Pairing of 10 active spin-½ atoms in shells of a 2:1 oblate trap: quasi-spin bounds

Above three frozen levels, the model keeps four levels at ε = 0, 1, 2, 3 (in model units), with room for Ω = 6, 9, 12, 16 time-reversed pairs. All 10 spin-½ atoms are paired (seniority 0). With p_j pairs in level j, and S₊ = Σ S_j₊ creating a pair in any state,
H = 2 p₂ + 4 p₃ + 6 p₄ − G S₊S₋, G = 0.2.
Bound the lowest energy E in this sector.

Bounds are rounded outwards (lower ones down, upper ones up), and the terms that go into them to the safe side. Gaps come from the printed numbers, unless stated otherwise.

The levels are quasi-spins 3, 9/2, 6, 8, with S_j₊S_j₋ = p_j(Ω_j − p_j + 1). The Fermi sea p = (5, 0, 0, 0) gives E ≤ 0 − 0.2·(5·2) = −2. The total quasi-spin is ≤ 43/2, so its Casimir gives S₊S₋ ≤ 5·39 = 195 and E ≥ 0 − 0.2·195 = −39. The state φ that attains 195 fills each level to 5/43, and has energy (5/43)·162 − 39 ≤ −20.16.

Schur complement. The state φ draws 5 of 43 places without replacement, so its energy variance is (5·38/42)·[804/43 − (162/43)²] ≤ 20.376. Orthogonal to φ the quasi-spin is ≤ 41/2, so S₊S₋ ≤ 4·38 and H ≥ 0 − 0.2·152 = −30.4. With φ's energy rounded down, the lower root of (−20.163 − E)(−30.4 − E) = 20.376 gives E ≥ −32.11.

Cauchy–Schwarz. With weights w = 0.21, 0.24, 0.26, 0.29 of sum 1, S₊S₋ ≤ Σ S_j₊S_j₋/w_j, so H ≥ Σ f_j(p_j) with convex f_j:
f₁ = −(0.2/0.21) p(7 − p), increments −5.71, −3.81, −1.90, 0, 1.90, 3.81
f₂ = 2 p − (0.2/0.24) p(10 − p), increments −5.50, −3.83, −2.17, −0.50, …, 7.83
f₃ = 4 p − (0.2/0.26) p(13 − p), increments −5.23, −3.69, −2.15, −0.62, …, 11.69
f₄ = 6 p − (0.2/0.29) p(17 − p), increments −5.03, −3.66, −2.28, −0.90, …, 15.66
The 5 smallest increments end at −3.83 (next: −3.81) and give p = (1, 2, 1, 1), so E ≥ −5.715 − 9.334 − 5.231 − 5.035 ≥ −25.32.

Two-level pieces. Write H as a sum of three pieces, each with one step of the spectrum and a share of G, so that E is at least the sum of their minima. With q pairs above level k, a piece is tridiagonal in q, for two quasi-spins that Perron–Frobenius makes maximal.
k | piece | quasi-spins | q | lowest ≥
1 | 2 q − 0.072 S₊S₋ | 3, 37/2 | 0 to 5 | −6.454
2 | 2 q − 0.074 S₊S₋ | 15/2, 14 | 0 to 5 | −9.337
3 | 2 q − 0.054 S₊S₋ | 27/2, 8 | 0 to 5 | −8.233
Piece 1 has diagonal (−0.72, −1.528, −2.048, −2.28, −2.224, −1.88) and off-diagonal −0.072·(√370, √864, √1260, √1360, √990). Shifted by 6.454, its pivots are 5.73, 4.59, 3.43, 2.27, 1.12, 0.0084 > 0.
Piece 2 has diagonal (−4.07, −3.624, −2.882, −1.844, −0.51, 1.12) and off-diagonal −0.074·(√1540, √2592, √3042, √2800, √1800). Shifted by 9.337, its pivots are 5.27, 4.11, 3.00, 1.95, 0.948, 0.062 > 0.
Piece 3 has diagonal (−6.21, −4.048, −1.67, 0.924, 3.734, 6.76) and off-diagonal −0.054·(√1840, √2880, √3150, 52, √1620). Shifted by 8.233, its pivots are 2.02, 1.53, 1.08, 0.684, 0.431, 4.0 > 0.
Summing all three, E ≥ −24.03.

Barta. No off-diagonal element of H is positive, so E is at least the least local energy Hψ/ψ of any ψ > 0. With the amplitude Π x_j^p_j on each placement of the 5 pairs, Hψ/ψ = Σ 2ε_j p_j − G[5 + (Σ p_j/x_j)(Σ (Ω_j − p_j) x_j)]. For x = 1, 0.73, 0.575, 0.474, the five lowest of the 56 fillings p and the highest are
(0, 0, 0, 5): 30 − 0.2·(5 + 10.54853·24.684) ≥ −23.076
(0, 5, 0, 0): 10 − 0.2·(5 + 6.8494·23.404) ≥ −23.061
(5, 0, 0, 0): 0 − 0.2·(5 + 5·22.054) ≥ −23.054
(0, 0, 5, 0): 20 − 0.2·(5 + 8.6957·24.179) ≥ −23.051
(0, 0, 1, 4): 28 − 0.2·(5 + 10.17795·24.583) ≥ −23.041
(3, 0, 0, 2): 12 − 0.2·(5 + 7.2195·23.106) ≥ −22.363
So E ≥ −23.076.

The projected BCS state (S₁₊ + 0.74 S₂₊ + 0.58 S₃₊ + 0.48 S₄₊)⁵|0⟩/5! has a squared norm of about 13616, the t⁵ coefficient of (1 + t)⁶ (1 + 0.5476 t)⁹ (1 + 0.3364 t)¹² (1 + 0.2304 t)¹⁶. It has ⟨p⟩ ≈ 1.47, 1.33, 1.14, 1.07 and, from unrounded values, Σ 2ε_j⟨p_j⟩ ≤ 13.61588 and ⟨S₊S₋⟩ ≥ 181.69071, so E ≤ 13.61588 − 0.2·181.69071 ≤ −22.7222. Barta's least and greatest local energies Hψ/ψ for a converged ψ > 0 (56 components, 10 ms) give −22.7240 ≤ E ≤ −22.7239, with ⟨p⟩ ≈ 1.47, 1.34, 1.15, 1.05. That upper bound is a gain of 20.7239 on the sea, of which this projected state misses 0.0082%.

The column G = 0.2 gives the gap from each lower bound above to −22.7239, as a share of that gain. The other two use their own gains, and retuned, unrounded bounds.
method | G = 0.05 | G = 0.2 | G = 0.8 | time
Casimir | 1543% | 79% | 14% | <1 ms
Schur | 1364% | 45% | 0.47% | <1 ms
Cauchy–Schwarz | 8.7% | 13% | 8.3% | 30 ms
two-level pieces | 181% | 6.3% | 0.25% | 30 ms
Barta | 103% | 1.7% | 0.052% | 30 ms